Dicke model of 20 qubits with a diamagnetic term

N = 20 qubits with Pauli matrices X, Y, Z couple to an untruncated mode through q = a + a† and y = ΣXᵢ/√N. In units of a's quantum,
H = a†a + 0.5ΣZᵢ + 0.1q² + 0.2qy.
Enclose the ground energy E over all spin sectors, and ⟨q²⟩.

Bounds and percentage ranges are rounded outwards (lower ends down, upper ends up), and product states' energies are rounded up. Gaps and percentage errors come from the printed numbers.

With |A|² = A†A, a†a = |a − a†|²/4 + q²/4 − 1/2, so the commuting coordinates x = (q, y) have the potential xᵀKx/4, with K = [1.4, 0.4; 0.4, 0]. The qubits' splitting is Δ = 1. If their total spin were an oscillator (Holstein–Primakoff), the squared frequencies would be the eigenvalues of diag(1, 1)(K + diag(0, 1)), so z² − 2.4z + 1.24 = 0 and z ≈ 0.753, 1.65. The unrounded roots estimate E as (Σ√z − 2)/2 − 10 ≈ −9.9244646. A product state with ⟨X⟩ = 0, and each mode in its best Gaussian state, gives E ≤ −9.908392. Ritz's method on 1701 permutation-symmetric states about it gives E ≤ −9.924437, a gain of C ≈ 0.0160.

From below, subtract |A|²/4 for one operator A on each mode and each qubit, as if the ground state were a Gaussian in x.
For a: A = (a − a†) + 1.168q + 0.186y. Its commutator leaves (1.168 − 1)/2 = 0.084.
For a qubit: A = −icY + 1.002(X − y/√20) + (0.186q + 0.984y)/√20. Its own X has the weight 1.002 + (0.984 − 1.002)/20 = 1.0011, so c = 1/1.0011 ≈ 0.9989012 makes the commutator supply 0.5Z. In the sum over the group, Σ(X − y/√N)² = N − y² and its cross terms cancel, so the group costs 20(c² + 1.002²)/4 ≤ 10.009039.
Let W's rows be the linear forms in x that end each A. What is left of K is
K + diag(0, 1.002²) − WᵀW = [0.00118, −0.000272; −0.000272, 0.001152].
That is positive semidefinite, with the nonzero pivots 0.0012, 0.0011, so E ≥ 0.084 − 10.009039 = −9.925039.

With more digits, and with parts of W left out:
restriction | lower bound | gap/C | time
no x in the mode's A (adiabatic) | −10.501 | 36 | 10 ms
W diagonal | −10.111 | 12 | 10 ms
no q in the qubits' A | −9.938 | 0.85 | 10 ms
no y in the mode's A | −9.944 | 1.2 | 10 ms
no restriction | −9.924444 | 4.4e-4 | 10 ms
The oscillator estimate is too low by 0.12% to 0.18% of C.

Re-optimized squares give H + 0.002q² ≥ −9.922683 and H − 0.002q² ≥ −9.926212. Subtracting E ≤ −9.924437 and dividing shows 0.877 ≤ ⟨q²⟩ ≤ 0.8875 in the ground state, where a's vacuum has 1.

With one thing changed, and C taken afresh in each row:
change | product state's energy (⟨X⟩ = 0) | oscillator estimate | E | gap/C
mode–qubit couplings × 0.25 | −9.9083920 | −9.9093620 | [−9.9093622, −9.9093618] | 4.1e-4
× 0.5 | −9.9083920 | −9.9122982 | [−9.9122973, −9.9122967] | 1.5e-4
× 0.75 | −9.9083920 | −9.9172830 | [−9.9172773, −9.9172750] | 2.6e-4
× 1.5 | −9.908392 | −9.946481 | [−9.946352, −9.946307] | 0.0012
× 2 | −9.90839 | −9.98221 | [−9.98162, −9.98139] | 0.0032
each N × 4 | −39.9083920 | −39.9244646 | [−39.9244602, −39.9244577] | 1.6e-4
each N × 20 | −199.9083920 | −199.9244646 | [−199.9244653, −199.9244632] | 1.3e-4